A bulk exciton with Rashba coupling in both bands

In effective atomic units, H = ½p² + 0.25(σ_xp_y − σ_yp_x) + 0.1(τ_xp_y − τ_yp_x) − 1/r describes the relative motion at zero total momentum, with Pauli matrices σ and τ for the two carriers and no exchange. Enclose E, the lowest level with J_z = L_z + (σ_z + τ_z)/2 = 1 and even parity in z, in the 3D continuum.

Bounds are rounded outwards (lower ones down, upper ones up), and each ε up to which W ≥ 0 is proved is rounded down. Gaps and percentages come from the printed numbers.

Without the attraction, H₀ has the lowest band ½p² − √((0.35p_y)² + (0.35p_x)²). Its minimum is at |p| = 0.35, where the energy is E₀ = −0.35²/2 = −0.06125.

Absorbing the coupling into a matrix gauge field costs at most (0.1225 + 0.1225)/2, so the diamagnetic inequality gives E ≥ −0.5 − 0.1225 = −0.6225. Giving 0.37p² to the attraction puts its lowest level in this sector, n = 1, at −0.5/0.74. Then the band of H₀ − 0.37p² starts at −0.35²/0.52 = −49/208. Together, E ≥ −0.9113. From above, the trial function e^(−λr) with nℓ, m, spin = 1s, 0, ↑↑ has ⟨H⟩ = 0.5λ² − λ, and λ = 1 gives E ≤ −0.5.

To prove E ≥ ε, show that H − ε has no negative eigenvalue. For a share t of the kinetic energy, write H − ε = [t(p² + λ²)/2 − 1/r] + W. The bracket is diagonal in the Sturmians, which are Coulomb functions with the common exponent λ and ⟨1/r⟩ = 1. Its entries are tλn − 1, with n = radial nodes + ℓ + 1, so only the first few are negative. If W ≥ 0, then W ≥ WP(PWP)⁻¹PW for any projector P (Aronszajn), and with P on a few Sturmians that leaves a finite matrix. For one function φ, with w = ⟨s, Wφ⟩ on each Sturmian s, the determinant changes sign, so that one negative eigenvalue is lifted, if ⟨φ, Wφ⟩ + Σw²/(tλn − 1) < 0. Sturmians left out of a table have w = 0.

Take t = 0.68, λ = 1.1 and ε = −0.61. Then the band of H₀ − 0.34p² starts at −0.35²/0.64 = −49/256. That is at least ε + tλ²/2 = −0.1986, so W ≥ 0. For the single Sturmian φ with nℓ, m, spin = 1s, 0, ↑↑,
  Wφ = [0.352/r + 0.005 + 0.25(σ_xp_y − σ_yp_x) + 0.1(τ_xp_y − τ_yp_x)]φ.
The table has each operator's element between s and φ at λ = 1. By scaling, w is their sum with the weights 0.005/1.1 ≈ 0.0045455, 0.25 and 0.1, plus 0.352 for s = φ.
s (nℓ, m, spin) | overlap | σ_xp_y − σ_yp_x | τ_xp_y − τ_yp_x | w | tλn − 1 | w²/(tλn − 1)
1s, 0, ↑↑ | 1 | 0 | 0 | 0.35655 | −0.252 | −0.50448
2s, 0, ↑↑ | −√2/2 | 0 | 0 | −0.0032142 | 0.496 | 2.08e-5
2p, 1, ↑↓ | 0 | 0 | −1 | −0.10000 | 0.496 | 0.020161
2p, 1, ↓↑ | 0 | −1 | 0 | −0.25000 | 0.496 | 0.12601
The last column and ⟨φ, Wφ⟩ = 0.35655 add up to −0.0017 < 0. That lifts the bracket's only negative entry, so E ≥ −0.61.

A mixture φ = Σ c·s does better, at t = 0.65, λ = 1.1 and ε = −0.575. Then the band of H₀ − 0.325p² starts at −0.35²/0.7 = −0.175. That covers ε + tλ²/2 = −0.18175. With ⟨X⟩ for ⟨s, Xφ⟩ at λ = 1.1,
  w = ⟨s, Wφ⟩ = 0.385·n·c − 0.03⟨1⟩ + 0.25⟨σ_xp_y − σ_yp_x⟩ + 0.1⟨τ_xp_y − τ_yp_x⟩.
s (nℓ, m, spin) | c | ⟨1⟩ | ⟨σ_xp_y − σ_yp_x⟩ | ⟨τ_xp_y − τ_yp_x⟩ | w | tλn − 1 | w²/(tλn − 1)
1s, 0, ↑↑ | 15 | 13.636 | −3.0000 | −1.0000 | 4.5159 | −0.285 | −71.556
2s, 0, ↑↑ | 0 | −9.6424 | 0 | 0 | 0.28927 | 0.43 | 0.195
2p, 1, ↑↓ | 1 | 1.8182 | 0 | −15.000 | −0.78455 | 0.43 | 1.4314
2p, 1, ↓↑ | 3 | 5.4545 | −15.000 | 0 | −1.6036 | 0.43 | 5.9803
3s, 0, ↑↑ | 0 | 0 | 1.73205 | 0.577350 | 0.49075 | 1.145 | 0.210
3p, 1, ↑↓ | 0 | −0.90909 | 0 | 0 | 0.027273 | 1.145 | 6.50e-4
3p, 1, ↓↑ | 0 | −2.7273 | 0 | 0 | 0.081819 | 1.145 | 0.00585
3d, 2, ↓↓ | 0 | 0 | −2.0000 | −6.0000 | −1.1000 | 1.145 | 1.0568
3d, 0, ↑↑ | 0 | 0 | −2.4495 | −0.81650 | −0.69403 | 1.145 | 0.421
Here Σ cw = 62.14 and the last column sums to −62.26. Their total is negative, so E ≥ −0.575.

Now P takes all Sturmians with n ≤ N. The upper bound is Rayleigh–Ritz's in the same shells, with its own λ, and both are checked in interval arithmetic.
N | functions | λ | t | lower | upper | gap/binding | seconds, given λ
1 | 1 | 1.1 | 0.68 | −0.609 | −0.500 | 0.21 | 0.008
2 | 4 | 1.1 | 0.65 | −0.5742 | −0.5662 | 0.016 | 0.008
3 | 9 | 1.1 | 0.65 | −0.572444 | −0.57212 | 6.3e-4 | 0.008
5 | 25 | 1.1 | 0.65 | −0.57236580 | −0.57236519 | 1.2e-6 | 0.009
7 | 49 | 1.1 | 0.65 | −0.57236567117 | −0.57236567026 | 1.8e-9 | 0.01
The binding energy obeys 0.51111567026 ≤ E₀ − E ≤ 0.51111567117, and relative gaps use its lower end. The earlier lower bounds fall short of the best upper one by 9.8% (diamagnetic inequality), 66% (shared kinetic energy), 7.4% (one-function projection) and 0.52% (mixture).

Perturbation theory from −1/2 adds −0.0725 (ℓ = 1) at second order. Its total, −0.572500, is below the best lower bound by 0.026% of the binding energy.

At N = 3 and λ = 1.1, a small t leaves more Sturmians with tλn < 1, and a large t makes W ≥ 0 fail sooner:
t | 1/(tλ) | W ≥ 0 is proved up to ε = | lower
0.07 | 13.0 | −0.1083 | none found
0.2 | 4.55 | −0.1976 | none found
0.4 | 2.27 | −0.3441 | −0.57302
0.65 | 1.40 | −0.5683 | −0.572444
0.82 | 1.11 | −0.8364 | −0.837

The best Ritz function's moments (uncertified), with the first trial's in brackets, are ⟨1/r⟩ ≈ 1.00 (1.00), ⟨r⟩ ≈ 1.50 (1.50), ⟨σ_xp_y − σ_yp_x⟩ ≈ −0.475 (0), ⟨τ_xp_y − τ_yp_x⟩ ≈ −0.258 (0), ⟨σ_z⟩ ≈ 0.795 (1.00) and ⟨σ·τ⟩ ≈ 0.947 (1.00). The weights of ℓ = 0, 1 and 2 are 0.8736, 0.1183 and 0.0079, with the rest at higher ℓ.

Varying a factor on the coupling:
factor | E₀ | binding at least | at most
0.3 | −0.005513 | 0.50101 | 0.50102
0.7 | −0.03001 | 0.50546 | 0.50547
1 | −0.06125 | 0.51111 | 0.51112
1.4 | −0.1201 | 0.52170 | 0.52172

The sector's lowest level of H + g(σ_xp_y − σ_yp_x) is concave in g, and its slope is the mean ⟨σ_xp_y − σ_yp_x⟩. So the chords between lower bounds at ±g and E ≤ −0.57236567026 enclose that mean.
g | lower at g | lower at −g | mean ≥ | ≤
0.07 | −0.60931634227 | −0.54311900422 | −0.53 | −0.41
0.007 | −0.57572938660 | −0.56907887698 | −0.481 | −0.469
0.0008 | −0.57274622025 | −0.57198612675 | −0.4757 | −0.4744